Six neutrons in the 0h11/2 shell with a quadrupole force: bounds on the lowest I = 11 level

Six neutrons occupy one j = 11/2 orbit, a finite basis of 12 states. In MeV,
H = −n₀ − 0.76 n₂ − 0.27 n₄ + 0.26 n₆ + 0.51 n₈ + 0.05 n₁₀,
where n_J counts the pairs of angular momentum J = 0, 2, …, 10. The pair energies are those of a pure quadrupole–quadrupole attraction, rounded. Bound E, the lowest of the two levels with total spin I = 11.

Bounds are rounded outwards (lower ones down, upper ones up), and the certificate's collected terms down. Gaps and percentages come from the printed numbers.

⟨H⟩ depends only on the mean n_J ≥ 0, so minimizing it under any conditions that every state obeys bounds E from below. There are 6·5/2 = 15 pairs, so E ≥ 15·(−1) = −15. Written as a sum over pairs, I² fixes X = 6 n₂ + 20 n₄ + 42 n₆ + 72 n₈ + 110 n₁₀ at I(I + 1) + 6·4·j(j + 1) = 132 + 858 = 990. These sum rules give −5.550, at n₀ = 6 and n₁₀ = 9.

The square of the rank-k multipole operator (k = 2, …, 11) can't be negative. Recoupled into pairs, it is G_k = 6 + 2 Σ R_k(J) n_J ≥ 0, with R_k(J) = −12{11/2 11/2 J; 11/2 11/2 k} (a 6j symbol). With v particles unpaired (the seniority), the quasi-spin Casimir gives n₀ = (6 − v)(8 − v)/24. The levels divide into 1 with v = 4 and 1 with v = 6, so n₀ ≤ 1/3.

Of these 11 inequalities the minimum violates six. Each step imposes the violated one that raises the bound most. Only the closest runners-up are named, and bounds come from the unrounded minima.
1. G₃ = 6 − (6006 n₀ + 3198 n₂ − 1058 n₄ − 2730 n₆ + 294 n₈ + 2574 n₁₀)/3003 is −96/7 there. Imposing G₃ ≥ 0 gives E ≥ −2.149, at n₂ ≈ 1.25, n₄ ≈ 5.88 and n₁₀ ≈ 7.86. In its place, G₁₁ (which was −6.0) would give −3.459, G₅ (which was −12) would give −4.422 and n₀ ≤ 1/3 would give −4.455.
2. G₄ = 6 + (6006 n₀ + 1614 n₂ − 2593 n₄ − 525 n₆ + 2373 n₈ − 2871 n₁₀)/3003 is −5.92 there. Imposing G₄ ≥ 0 gives E ≥ −1.307, at n₀ ≈ 1.86, n₄ ≈ 2.53, n₆ ≈ 3.35 and n₁₀ ≈ 7.26.
3. G₅ = 6 − (14586 n₀ − 102 n₂ − 5695 n₄ + 4953 n₆ − 2445 n₈ + 4851 n₁₀)/7293 is −2.8 there. Imposing G₅ ≥ 0 gives E ≥ −1.128, at n₂ ≈ 3.129, n₄ ≈ 0.9396, n₆ ≈ 3.375, n₈ ≈ 0.5407 and n₁₀ ≈ 7.016. In its place, n₀ ≤ 1/3 would give −1.266.
Now all 11 hold. For a certificate, subtract the conditions with rounded multipliers, collect terms, and give all 15 pairs the lowest coefficient:
H ≥ H − 0.4395 G₃ − 0.262 G₄ − 0.09875 G₅ − 0.01132 (X − 990)
≥ 6.40530 − 0.44750 n₀ − 0.50208 n₂ − 0.50213 n₄ − 0.50212 n₆ − 0.50216 n₈ − 0.50232 n₁₀
≥ 6.40530 − 15·0.50232 ≥ −1.130. The unrounded certificate, which isn't printed, proves the stronger −1.128.
Leaving out one group at a time, the linear program falls to −4.455 without the odd-rank G_k and to −2.149 without the even-rank G_k, and can spare seniority.

Trial states in this sector bound E from above. The one of seniority 4, with n_J ≈ 0.33, 1.22, 1.57, 2.53, 4.82, 4.53, gives E ≤ 1.659. The best I = 11 vector in 13 determinants (9 ms), with n_J ≈ 0, 1.72, 1.66, 3.16, 3.07, 5.39, gives E ≤ 0.898. (A state of greatest G₂ does as well, to three decimals.) The best vector's excess of 2.028 MeV over −1.130 comes from the certificate's terms (multiplier times value in the unrounded state), led by 0.4395·2.70 for G₃ (58.5%), 0.262·2.21 for G₄ (28.6%) and 0.09875·2.62 for G₅ (12.8%).

For O of the form a†a†a† (T1) or a†a†a (T2), the three-body terms of O†O + OO† ≥ 0 cancel, which leaves 28 matrix conditions on the n_J, of size ≤ 6. Step 3 violates 14, above all T2 at rank 5/2. That one implies −28 n₀ + 26 n₂ + 45 n₄ + 16 n₆ + 155 n₈ − 100 n₁₀ ≥ 0, where step 3 has −440, and this cut alone gives −0.626. With all 28, a minimum (uncertified) has n_J ≈ 0.002, 2.24, 1.85, 2.18, 2.96, 5.78.
conditions | E ≥ | gap | time
sum rules | −5.550 | 427% | <1 ms
linear program | −1.128 | 134% | 1 ms
+ T1 | −0.271 | 77% | 20 ms
+ T2 | 0.157 | 49% | 30 ms
Gaps to the upper bound are shares of the 1.51 MeV spread of the pair energies. So 0.157 ≤ E ≤ 0.898 MeV, with the lower bound from the T2 row, whose own certificate isn't printed.

Nearby spins have these numbers of levels, two lower bounds and upper bound.
I | levels | linear program | + T1, T2 | E ≤
7 | 4 | −1.961 | −0.637 | 0.179
8 | 6 | −1.806 | −0.471 | −0.145
9 | 4 | −1.604 | −0.283 | 0.336
10 | 5 | −1.377 | −0.073 | 0.163
11 | 2 | −1.128 | 0.157 | 0.898
12 | 4 | −0.857 | 0.408 | 0.565
13 | 2 | −0.562 | 0.679 | 1.537
14 | 2 | −0.245 | 0.972 | 1.081
A further trial vector, of unrestricted spin, puts the ground state at or below −1.037. Run on all 17 possible spins, listed or not, the linear program leaves I ≤ 11 for it, the least bound among the rest being −0.857 at I = 12. Adding T1 and T2 proves that I = 0, the least bound among the rest being −1.030 at I = 2.